Boundary terms in a cluster bound for the t–J–V model on the square lattice at n = 2/5

Spin-½ electrons move on an infinite two-dimensional lattice, and the operators c are projected so that no site is doubly occupied. The bond vectors, in the lattice basis, are (1,0), (0,1). Each site has four bonds.

  H = Σ_bonds [−t T_ij + V n_i n_j + J(S_i·S_j − (1/4) n_i n_j)],

with T_ij = Σ_σ (c†_iσ c_jσ + h.c.), n_i = n_i↑ + n_i↓ and S_i the spin at i. Here t = 1, V = 2 and J = 1.5. There are n = 2/5 electrons per site, and e is the ground-state energy per site.

Take the cluster 00 01 02 10 11 12 21, with sites numbered 1 to 7 in that order. Sites are named by position, so 10 is the site at (1,0). Which equalities between the means of equivalent operators raise its lower bound on e most, starting from equal weights?

Bounds are rounded outwards (lower ones down, upper ones up). Gaps and percentages come from the printed numbers.

Averaging a ground state over the lattice's symmetries keeps its energy and gives equivalent terms equal means. So if a cluster operator h has the same total coefficient, for each type of term, as one cell of H − μ Σ n_i, then e − 0.4μ = ⟨h⟩, which is at least the lowest level λ of h over all sectors of particle number and Sᶻ. Each bound has its own best μ, and a cluster's means refer to a mixture of the lowest states of h with the right density. The cluster has the bonds 12 14 23 25 36 45 56 57. Equal weights give
  h = −0.25(T_12 + T_14 + T_23 + T_25 + T_36 + T_45 + T_56 + T_57) + 0.375(S_1·S_2 + S_1·S_4 + S_2·S_3 + S_2·S_5 + S_3·S_6 + S_4·S_5 + S_5·S_6 + S_5·S_7) + (13/32)(n_1 n_2 + n_1 n_4 + n_2 n_3 + n_2 n_5 + n_3 n_6 + n_4 n_5 + n_5 n_6 + n_5 n_7) − μ[(1/7)(n_1 + n_2 + n_3 + n_4 + n_5 + n_6 + n_7)],
and e ≥ −0.9741 at μ ≈ 0.16. The largest sector has 210 states. Some of the means that should agree are (uncertified)
  T_12 0.453, T_14 0.766, T_25 0.483, T_45 0.401, T_57 0.646;
  S_1·S_2 −0.020, S_1·S_4 −0.033, S_2·S_5 −0.051, S_4·S_5 −0.051, S_5·S_7 −0.016;
  n_1 n_2 0.072, n_1 n_4 0.045, n_2 n_5 0.070, n_4 n_5 0.109, n_5 n_7 0.024;
  n_1 0.486, n_2 0.300, n_4 0.402, n_5 0.409, n_7 0.315.

Upper bounds come from trial states. Uncorrelated sites, filled at random, have energy 0.52. A Fermi sea with one fixed spin direction on each site in a doubled cell (a net spin of 0.20 per site, densities that differ by up to 0.53 on equivalent sites) gives e ≤ −0.3687. Separate strips holding 7/8 of the bonds, in matrix-product states of bond dimension 120, give e ≤ −0.5553. A gap is the distance from a lower bound to −0.5553, relative to the energy 0.52 + 0.5553 = 1.0753 gained over the uncorrelated sites.

If operators F and G are equivalent in the lattice, a multiple of F − G may be added to h, and the best one forces ⟨F⟩ = ⟨G⟩. Below, operators are averaged over the permutations generated by (1 3)(4 6). We write S_ij = ½ c†_i σ c_j + h.c. (σ being the Pauli matrices). For the five types of operator whose means disagree most, among simple ones on up to three orbitals, imposing just the most violated relation gives
  T_27 − T_46, with mean 0.394: e ≥ −0.9637;
  T_14 − T_45, with mean 0.365: e ≥ −0.9316;
  n_1 T_36 − n_7 T_12, with mean 0.256: e ≥ −0.9602;
  T_17 − T_16, with mean 0.246: e ≥ −0.9670;
  n_4 T_27 − n_7 T_46, with mean 0.240: e ≥ −0.9649.
Each step below makes such trials and keeps the best, reoptimizing all coefficients. An arrow is a translation, and ~ another symmetry.
step | F | G | their sites | ⟨F⟩, ⟨G⟩ before | both after | lower bound | its rise as a share of the starting gap
1 | T_14 | T_45 | 00 10 ~ 10 11 | 0.766, 0.401 | 0.523 | −0.9316 | 10%
2 | n_7 T_16 | n_4 T_37 | 21 00 12 ~ 10 02 21 | 0.254, −0.066 | 0.056 | −0.9219 | 2.3%
3 | T_12 | T_25 | 00 01 ~ 01 11 | 0.560, 0.392 | 0.494 | −0.9096 | 2.9%
4 | n_5 T_14 | n_4 T_12 | 11 00 10 ~ 10 00 01 | 0.233, 0.148 | 0.197 | −0.9028 | 1.6%
5 | n_5 T_27 | n_2 T_13 | 11 01 21 ~ 01 00 02 | 0.066, 0.005 | 0.039 | −0.9000 | 0.7%
6 | T_14 | T_57 | 00 10 → 11 21 | 0.541, 0.467 | 0.523 | −0.8980 | 0.5%
7 | T_47 | T_15 | 10 21 → 00 11 | 0.415, 0.316 | 0.332 | −0.8947 | 0.8%
8 | n_7 T_15 | n_1 T_47 | 21 00 11 ~ 00 10 21 | 0.138, 0.090 | 0.115 | −0.8922 | 0.6%
9 | S_7·S_45 | S_4·S_12 | 21 10 11 ~ 10 00 01 | −0.080, −0.125 | −0.105 | −0.8892 | 0.7%
10 | n_1 T_24 | n_2 T_15 | 00 01 10 ~ 01 00 11 | 0.121, 0.092 | 0.103 | −0.8874 | 0.4%
11 | n_2 n_5 | n_1 n_4 | 01 11 → 00 10 | 0.102, 0.070 | 0.085 | −0.8853 | 0.5%
12 | n_5 n_7 | n_1 n_2 | 11 21 ~ 00 01 | 0.104, 0.074 | 0.089 | −0.8830 | 0.5%

At step 4 the largest mismatch, 0.159 between T_27 and T_13, would have gained 0.0038, against 0.0068 for the one kept. Steps 2, 4, 5, 7, 8, 9 and 10 bring in operators that h did not contain. Rounded to three decimals, which removes step 5, the final certificate, at μ = 1.065, adds to h
  0.237(T_14 − T_45) − 0.005(n_7 T_16 − n_4 T_37) + 0.212(T_12 − T_25) + 0.163(n_5 T_14 − n_4 T_12) + 0.079(T_14 − T_57) + 0.09(T_47 − T_15) + 0.028(n_7 T_15 − n_1 T_47) + 0.171(S_7·S_45 − S_4·S_12) + 0.153(n_1 T_24 − n_2 T_15) + 0.172(n_2 n_5 − n_1 n_4) + 0.156(n_5 n_7 − n_1 n_2).
With 0, 1, 2, … electrons the lowest levels are about 0.00, −0.95, −1.309, −1.309, −1.309, −1.21, −0.80, 0.94. The proved minimum gives e ≥ −1.3091 + 1.065 × 0.4 = −0.8831. A separate certificate, not shown, has less rounded coefficients, and its own minimum over all particle numbers gives −0.8830.

Optimizing the weights of H's terms imposes 16 relations and gives −0.8915. Whole families add to that:
family | more relations | lower bound | share of that gap closed
+ S_k·S_ij | 41 | −0.8639 | 8.2%
+ n_k T_ij | 41 | −0.8712 | 6.0%
+ T_ij | 5 | −0.8772 | 4.3%
+ n_k S_i·S_j | 41 | −0.8797 | 3.5%
+ n_k n_i n_j | 14 | −0.8881 | 1.0%
+ n_i n_j | 5 | −0.8885 | 0.9%
+ S_i·S_j | 5 | −0.8901 | 0.4%
+ the families on up to two orbitals together | 15 | −0.8727 | 5.6%
The single families' largest mismatches at the optimized weights are S_7·S_46 −0.056 against S_2·S_46 −0.089; n_1 T_24 0.134 against n_2 T_15 0.078; T_24 0.399 against T_15 0.299; n_2 S_4·S_6 0.008 against n_5 S_1·S_3 −0.007; n_1 n_3 n_5 0.070 against n_4 n_6 n_7 0.056; n_1 n_5 0.175 against n_4 n_7 0.152; S_1·S_5 −0.059 against S_2·S_4 −0.074.

The gap 0.3174 of the bound −0.8727 splits among the terms of H by the difference of their uncertified means:
term | coefficient per site | mean in the bound | in the best trial state | part of the gap
T_ij | −2 | 0.5093 | 0.3942 | 0.230
S_i·S_j | 3 | −0.0435 | −0.0326 | 0.033
n_i n_j | 3.25 | 0.0851 | 0.1018 | 0.054

Result: −0.8639 ≤ e ≤ −0.5553, a gap of 29%. The lower bound comes from adding the family S_k·S_ij, by a separate certificate that is not shown. The best mean-field energy found, −0.3687, is too high by 0.1866 to 0.4952.